Lowest energy at 4 flux quanta per cell in a hexagonal lattice with plane group p6

A spinless charge in the infinite plane has H = (−i∇ − A)² + V, with

V = −0.3 C₁ + 0.2 C₂ − 0.3 C₃
C₁ = cos(2x − y) + cos(x − 2y) + cos(x + y)
C₂ = cos 2x + cos 2y + cos(2x − 2y)
C₃ = cos(3x − y) + cos(2x − 3y) + cos(x + 2y)

The coordinates are the phases bᵢ·r of the cell's reciprocal basis, so ∇² = ∂x² + ∂x∂y + ∂y², with energies in units of ħ²b₁²/2m. Reciprocal vectors G = (h, j) have integer entries, and |G|² = h² + hj + j². Lengths are in units of 1/b₁. The field B = curl A is uniform, and B times the cell's area is 2π × 4. Bound the bottom E₀ of the spectrum.

Bounds are rounded outwards (lower ones down, upper ones up) unless marked ≈, and the factors exp(−X/2) and √(1 − exp(−X)) below are rounded up. Percentages come from the printed numbers, and the last is rounded down.

The cell's area is 4π²/√0.75, so B ≈ 0.55133, and without V the Landau levels are (2n + 1)B. Term by term V ≥ −(0.3×3 + 0.2×3 + 0.3×3) = −2.4, and subdividing the cell proves V ≥ v = −1.21. Hence E₀ ≥ B + v ≥ −0.659. By the diamagnetic inequality, E₀ is also at least its value with no field, which plane waves put above −0.080. To mix the two, let K = (−i∇ − A)² ≥ B and write H = 0.6K + (0.4K + V). The bracket is at least the bottom of −0.4∇² + V, which plane waves put above −0.195. So E₀ ≥ 0.6B − 0.195 ≥ 0.135, better than either.

Let P project on the lowest Landau level. It turns a wave exp(iG·r) into exp(−X/2) times a unitary, with X = |G|²/2B. These are the waves of V and V²:

wave | G² | sum of coefficients' sizes ≤ | X | exp(−X/2) ≤
C₁ | 3 | 3 | 2.72 | 0.257
C₂ | 4 | 3 | 3.628 | 0.164
C₃ | 7 | 3 | 6.35 | 0.042
C₄ = cos x + cos y + cos(x − y) | 1 | 3 | 0.907 | 0.636
C₅ = cos(3x − 2y) + cos(2x + y) + cos(x − 3y) | 7 | 3 | 6.35 | 0.042
C₆ = cos 3x + cos 3y + cos(3x − 3y) | 9 | 3 | 8.16 | 0.017
C₇ = cos(4x − 2y) + cos(2x − 4y) + cos(2x + 2y) | 12 | 3 | 10.9 | 0.005
C₈ = cos(4x − y) + cos(3x − 4y) + cos(x + 3y) | 13 | 3 | 11.8 | 0.003
C₉ = cos(4x − 3y) + cos(3x + y) + cos(x − 4y) | 13 | 3 | 11.8 | 0.003
C₁₀ = cos 4x + cos 4y + cos(4x − 4y) | 16 | 3 | 14.5 | 0.001
C₁₁ = cos(5x − 2y) + cos(3x − 5y) + cos(2x + 3y) | 19 | 3 | 17.2 | 0.001
C₁₂ = cos(5x − 3y) + cos(3x + 2y) + cos(2x − 5y) | 19 | 3 | 17.2 | 0.001
C₁₃ = cos(5x − y) + cos(4x − 5y) + cos(x + 4y) | 21 | 3 | 19.0 | 0.001
C₁₄ = cos(5x − 4y) + cos(4x + y) + cos(x − 5y) | 21 | 3 | 19.0 | 0.001
C₁₅ = cos(6x − 2y) + cos(4x − 6y) + cos(2x + 4y) | 28 | 3 | 25.4 | 0.001

So ‖PVP‖ ≤ 0.9×0.257 + 0.6×0.164 + 0.9×0.042 = 0.3675. Each wave leaks out of the level with amplitude √(1 − exp(−X)), so the squared coupling to higher levels is at most (0.9×0.967 + 0.6×0.987 + 0.9×1)² ≤ 5.582. It's also at most ‖PV²P‖, and
V² = 0.33 + 0.03 C₁ + 0.13 C₂ + 0.03 C₃ − 0.09 C₄ + 0.03 C₅ + 0.03 C₆ + 0.085 C₇ − 0.06 C₈ − 0.03 C₉ + 0.11 C₁₀ + 0.09 C₁₁ − 0.06 C₁₂ − 0.06 C₁₃ + 0.09 C₁₄ + 0.045 C₁₅
makes that at most 0.33 + 0.09×0.257 + 0.39×0.164 + 0.09×0.042 + 0.27×0.636 + 0.09×0.042 + 0.09×0.017 + 0.255×0.005 + 0.18×0.003 + 0.09×0.003 + 0.33×0.001 + 0.27×0.001 + 0.18×0.001 + 0.18×0.001 + 0.27×0.001 + 0.135×0.001 ≤ 0.602. The two blocks of H are at least B − 0.3675 ≥ 0.1838 and 3B + v ≥ 0.4439. The 2×2 matrix with that diagonal and squared coupling 0.602 gives E₀ ≥ −0.473, which is no improvement. From above, the level's Gaussian state damps each wave by exp(−X). Centred at (2/3, 4/3)π, where C₁ ≈ 3.00, C₂ ≈ −1.50 and C₃ ≈ −1.50, it gives E₀ ≤ 0.485.

The unitaries for (1, 0) and (0, 1) commute up to exp(±2πi × 1/4), so they reduce to 4×4 clock and shift matrices, times phases exp(iθ₁) and exp(iθ₂). Now let P keep N levels. At each θ, Ritz's method gives an upper bound. Any E < (2N + 1)B + v is a lower one if no eigenvalue falls below it on subtracting [PV²P − (PVP)²]/[(2N + 1)B + v − E] (Schur). The best state's energy is stationary in θ, so a grid of half-spacing δ misses it by at most ½Σ|V(G)|(|h| + |j|)²δ² ≈ 13.2δ², an allowance that the lower bounds include.

N | (2N + 1)B + v | E₀ ≥ | E₀ ≤ | width/(B − E₀) | allowance for θ | time
1 | 0.44 | −0.195 | 0.416 | 287% | 0.0028 | 1.6 s
2 | 1.55 | 0.172 | 0.390 | 102% | 0.0028 | 1.8 s
4 | 3.75 | 0.312 | 0.355 | 20% | 0.0028 | 2.4 s
8 | 8.16 | 0.333 | 0.344 | 5.2% | 0.0028 | 3.1 s
20 | 21.39 | 0.3353 | 0.3382 | 1.4% | 0.0028 | 14 s

So 0.3353 ≤ E₀ ≤ 0.3382, and the lattice lowers the energy by between 0.2131 and 0.2161. The table's percentages take B − E₀ as 0.2131. The lowest level's upper bound alone finds 63% of the proved 0.2131. At other fields:

flux quanta | B | E₀ | B − E₀
0 | 0 | [−0.080, −0.079] | [0.079, 0.080]
2 | 0.2757 | [0.137, 0.150] | [0.125, 0.139]
4 | 0.55133 | [0.3353, 0.3382] | [0.2131, 0.2161]
8 | 1.1027 | [0.730, 0.731] | [0.371, 0.373]